Diffusion coefficient of an exclusion process whose hops depend on four neighbours

Each site of an infinite chain is empty (0) or holds a particle (1). Strings of adjacent sites change at these rates:
001010 ⇌ 000110: 2 both ways
001011 ⇌ 000111: 1 both ways
011000 ⇌ 010100: 2 both ways
011001 ⇌ 010101: 2 both ways
011010 ⇌ 010110: 2 both ways
011011 ⇌ 010111: 5 both ways
101010 ⇌ 100110: 2 both ways
101011 ⇌ 100111: 1 both ways
111000 ⇌ 110100: 1 both ways
111001 ⇌ 110101: 1 both ways
111010 ⇌ 110110: 5 both ways
111011 ⇌ 110111: 1 both ways
In equilibrium the sites are independent, and 0, 1 have probabilities 1/3, 2/3. Particles are conserved, so there is no gap: if nothing else is conserved, hydrodynamics predicts that a wave of small wave number k relaxes at the rate Dk². Bound the Green–Kubo coefficient D.

Bounds are rounded outwards (lower ones down, upper ones up). Percentages come from the printed bounds, and the one after “at least” is rounded down.

The density is 2/3, and the particle number's variance per site is χ = 2/9. By the Varadhan–Spohn formula, Dχ is the infimum of ΣPc(d + δG)². The sum is over the forward moves, of probability P, rate c and particle displacement d, and δG is the change in any weighted count G of local patterns. G = 0 gives Dχ ≤ (4/729)(2) + (8/729) + (4/729)(2) + (8/729)(2) + (8/729)(2) + (16/729)(5) + (8/729)(2) + (16/729) + (8/729) + (16/729) + (16/729)(5) + (32/729) = 304/729, so D ≤ 152/81.

Upper bounds. Let N count a pattern, with * for any site. Scaling one count optimally removes b²/A, where b = ΣPc·d·δG and A = ΣPc·δG². For G = N(1*11) − N(11*1), the flux Pc splits by (d, δG) as (1, −1): 400/6561, (1, 0): 1712/6561, (1, 1): 608/6561, (1, 2): 16/6561. The distinct gains from a pattern of up to 5 sites that contains no 0, alone or less its mirror image:
G | b | A | D ≤
N(1*11) | 40/2187 | 344/2187 | 1.867
N(1**11) | −32/6561 | 0.4162 | 1.877
N(1*111) | 16/2187 | 464/2187 | 1.876
N(1*11) − N(11*1) | 80/2187 | 1072/6561 | 1.840
N(1**11) − N(11**1) | −64/6561 | 0.1485 | 1.874
N(1*111) − N(111*1) | 32/2187 | 0.09809 | 1.867
Together, N(1*11) − N(11*1) and N(1*111) − N(111*1) have A = [[9648,2784], [2784,5792]]/59049 and b = (80/2187, 32/2187). The weights −A⁻¹b = (−0.210, −0.0483) remove b·A⁻¹b, and give D ≤ 1.839.

Lower bounds. Take other reversible rates a, of either sign, on the same moves, such that forward minus backward rates in a window equal h(window less its last site) − h(window less its first). Then ΣPa·δG = 0 for every G, and Cauchy–Schwarz gives Dχ ≥ (ΣPad)²/Σ(Pa²/c).
With each rule padded to 6 sites, take a = 2 for 001010→000110, 1 for 001011→000111, 2 for 011000→010100, 2 for 011001→010101, 3 for 011010→010110, 2 for 011011→010111, 2 for 101010→100110, 1 for 101011→100111, 1 for 111000→110100, 1 for 111001→110101, 2 for 111010→110110, 1 for 111011→110111. Then h = 2[**11*] − [**111] − 2[*1*1*] + [*1*11] + 2[*11**] − [*111*] + [11*1*] − [111**], where brackets test a pattern. So Dχ ≥ (8/27)²/(316/1215), and D ≥ 120/79.

Optimizing over all patterns, or all such rates, within a window:
sites | independent choices of a | D ≥ | D ≤ | seconds
2 | – | – | 1.877 | <0.01
3 | – | – | 1.877 | <0.01
4 | – | – | 1.840 | <0.01
5 | – | – | 1.839 | <0.01
6 | 2 | 1.521 | 1.715 | 0.02
7 | – | – | 1.710 | 0.1
8 | 5 | 1.535 | 1.709 | 0.6
10 | 14 | 1.623 | – | 1

So 1.623 ≤ D ≤ 1.709, a width of 5.0% of the upper bound. The uncorrelated estimate G = 0 is too high by at least 9.8%. With the same rates at other densities (a on 8 sites, G on 7):
density | bound from G = 0 | D ≥ | D ≤
2/11 | 0.6355 | 0.6131 | 0.6201
2/5 | 1.293 | 1.141 | 1.210
6/7 | 1.750 | 1.537 | 1.659
18/19 | 1.363 | 1.310 | 1.344